Lehmann's bounds on four ¹T₂ levels of two electrons on four charges 3/2 (regular tetrahedron, R = 1.5 bohr)

Two electrons move in the continuum around fixed point charges: X(1), X(2), X(3) and X(4) form a regular tetrahedron of edge R, where R = 1.5. In atomic units Ĥ = h₁ + h₂ + 1/r₁₂, with h = −∇²/2 − (3/2)/r_X(1) − (3/2)/r_X(2) − (3/2)/r_X(3) − (3/2)/r_X(4). Energies omit the Coulomb energy among the centres, 6·(9/4)/1.5 = 9. The point group is Td, with X(1) at (0.53, 0.53, 0.53), X(2) at (−0.53, −0.53, 0.53), X(3) at (0.53, −0.53, −0.53) and X(4) at (−0.53, 0.53, −0.53). In the sector ¹T₂ (transforming like z), the levels are E₀ ≤ E₁ ≤ …, with each multiplet counted once. Enclose the lowest few together.

Energy bounds are rounded outwards (lower ones and ρ down, upper ones up), and certified gaps are rounded up. Heights above E₀ and their percentages come from the printed bounds.

The states of h below −0.88 are counted by the eigenvalues above 1 of its Birman–Schwinger kernel. Expanding that in 1540 Sturmians, with a bound on the rest, shows that eigenvalue number 30 is at most 0.943, so there are only 29: 4×a₁ + 6×t₂ + 2×e + t₁. Gaussian orbitals |i⟩ approximate those, and 2×a₁ + 2×t₂ + e more allow for correlation. Bounds on their residuals prove h ≥ Σ eᵢ|i⟩⟨i| − 0.88(1 − P), where P projects on all 39. These are the main ones used below, with their radius about the centre of charge and their e:

orbital | √⟨r²⟩ | e
1a₁ | 0.996 | −4.840
1t₂ | 1.31 | −3.425
2t₂ | 1.97 | −1.982
3t₂ | 2.8 | −1.593
4t₂ | 3.4 | −1.137
5t₂ | 3.7 | −1.088
6t₂ | 4.9 | −0.941

Without repulsion a configuration has its bare energy, the sum of its e. A state with an electron outside P is only known to lie above −4.840 − 0.88 = −5.720, a ceiling on every bound from these orbitals. Bazley's projection restores part of the repulsion: by Cauchy–Schwarz, 1/r₁₂ is at least the operator that is (Q r₁₂ Q)⁻¹ on a set Q of configurations and 0 elsewhere, so that replacement lowers every level.

Alone in Q, a configuration is lifted by 1/⟨r₁₂⟩, which is less than its true ⟨1/r₁₂⟩, while the others stay at their bare energies. The lowest few are:

sector | configuration | bare | ⟨r₁₂⟩ | bare + 1/⟨r₁₂⟩ | ⟨1/r₁₂⟩
¹T₂ | 1a₁ 1t₂ | −4.840 − 3.425 = −8.265 | 1.309 | −7.50 | 1.00
¹T₂ | (1t₂)² | −3.425 − 3.425 = −6.850 | 1.631 | −6.24 | 0.838
¹T₂ | 1a₁ 2t₂ | −4.840 − 1.982 = −6.822 | 2.032 | −6.33 | 0.630
¹T₂ | 1a₁ 3t₂ | −4.840 − 1.593 = −6.433 | 2.808 | −6.08 | 0.466
¹T₂ | 1a₁ 4t₂ | −4.840 − 1.137 = −5.977 | 3.342 | −5.68 | 0.371
¹T₂ | 1a₁ 5t₂ | −4.840 − 1.088 = −5.928 | 3.574 | −5.65 | 0.347
¹T₂ | 1a₁ 6t₂ | −4.840 − 0.941 = −5.781 | 4.702 | −5.57 | 0.283

That projection supplies a ρ ≤ Eₙ. Take the lowest n Ritz functions ψ of K correlated Gaussians, with upper bounds λ and residuals r = (Ĥ − λ)ψ. If their matrix of (Ĥ − x)(Ĥ − ρ) has k negative eigenvalues, then at least k levels lie between x and ρ, so Eₙ₋ₖ > x. That is Lehmann's bound. Even with half its kinetic energy, h is certified to stay above −6. So with T the electrons' kinetic energy and any s > 0, Ĥ + c ≥ (T + s)/2 for c = 12 + s/2. Dividing the product by Ĥ + c gives a weighted bound, in which (ρ + c)μ takes the place of ‖r‖² when x is near λ, for a certified μ ≥ 2⟨r|(T + s)⁻¹|r⟩. For comparison, "one by one" estimates the gap from applying that to single functions from the top down, each taking as its ρ the better of the result for the level above and Bazley's bound on it.

¹T₂ has 6·8 (a₁⊗t₂) + 8·9/2 (t₂⊗t₂) + 8·3 (t₂⊗e) + 8·1 (t₂⊗t₁) + 3·1 (e⊗t₁) + 1·2/2 (t₁⊗t₁) = 120 configurations. With Q made from the lowest orbitals:

orbitals | size of Q | E₀ ≥ | E₁ ≥ | E₂ ≥ | E₃ ≥ | E₄ ≥
4 | 2 | −7.491 | −6.822 | −6.433 | −6.209 | −5.977
5 | 3 | −7.489 | −6.822 | −6.433 | −6.208 | −5.977
8 | 7 | −7.475 | −6.433 | −6.364 | −6.121 | −5.977
13 | 15 | −7.451 | −6.361 | −6.109 | −6.054 | −5.977
18 | 30 | −7.449 | −6.357 | −6.100 | −6.053 | −5.928
29 | 66 | −7.440 | −6.351 | −6.091 | −6.040 | ceiling
33 | 87 | −7.432 | −6.344 | −6.072 | −6.036 | ceiling
39 | 120 | −7.401 | −6.341 | −6.051 | −6.015 | ceiling

Its E₃ ≥ −6.015 is below every λ₂ found, so n = 3 would fail. Take n = 4, ρ = −5.72, s = 2 and c = 13. In brackets is each Ritz value's gap to its weighted lower bound, with both rounded outwards:

K | λ₀ | λ₁ | λ₂ | λ₃ | seconds
8 | −7.280 (2.546) | −6.238 (3.062) | −5.905 (1.988) | −5.874 (1.863) | 0.6
16 | −7.338 (0.370) | −6.296 (1.383) | −5.973 (1.582) | −5.955 (1.078) | 1.3
32 | −7.358 (0.050) | −6.323 (0.208) | −6.004 (0.431) | −5.985 (0.406) | 4.0
64 | −7.361 (0.014) | −6.329 (0.043) | −6.011 (0.104) | −5.992 (0.099) | 13
128 | −7.3627 (0.0021) | −6.3302 (0.0079) | −6.012 (0.019) | −5.993 (0.017) | 46
256 | −7.36288 (0.00036) | −6.3304 (0.0014) | −6.0127 (0.0038) | −5.9935 (0.0035) | 180

At K = 256, the certified gaps compare with the estimates from the matrix's diagonal alone:

level | ‖r‖²/(ρ − λ) | unweighted gap | μ(ρ + c)/(ρ − λ) | weighted gap | one by one
E₀ | 0.191/1.64288 ≈ 0.12 | 0.13 | 7.95×10⁻⁵·7.28/1.64288 ≈ 0.00035 | 0.00036 | 0.00051
E₁ | 0.167/0.6104 ≈ 0.27 | 0.35 | 0.000109·7.28/0.6104 ≈ 0.0013 | 0.0014 | 0.0027
E₂ | 0.170/0.2927 ≈ 0.58 | 0.60 | 0.000149·7.28/0.2927 ≈ 0.0037 | 0.0038 | 0.066
E₃ | 0.176/0.2735 ≈ 0.64 | 0.57 | 0.000128·7.28/0.2735 ≈ 0.0034 | 0.0035 | 0.0034

level | leading configurations (uncertified) | best enclosure | height above E₀
E₀ | 1a₁ 1t₂ 95% | [−7.36324, −7.36288] | —
E₁ | 1a₁ 2t₂ 73%, (1t₂)² 23% | [−6.3318, −6.3304] | [1.03108, 1.03284] (±0.085%)
E₂ | 1a₁ 3t₂ 66%, (1t₂)² 16% | [−6.0165, −6.0127] | [1.34638, 1.35054] (±0.15%)
E₃ | (1t₂)² 50%, 1a₁ 3t₂ 25% | [−5.9970, −5.9935] | [1.36588, 1.36974] (±0.14%)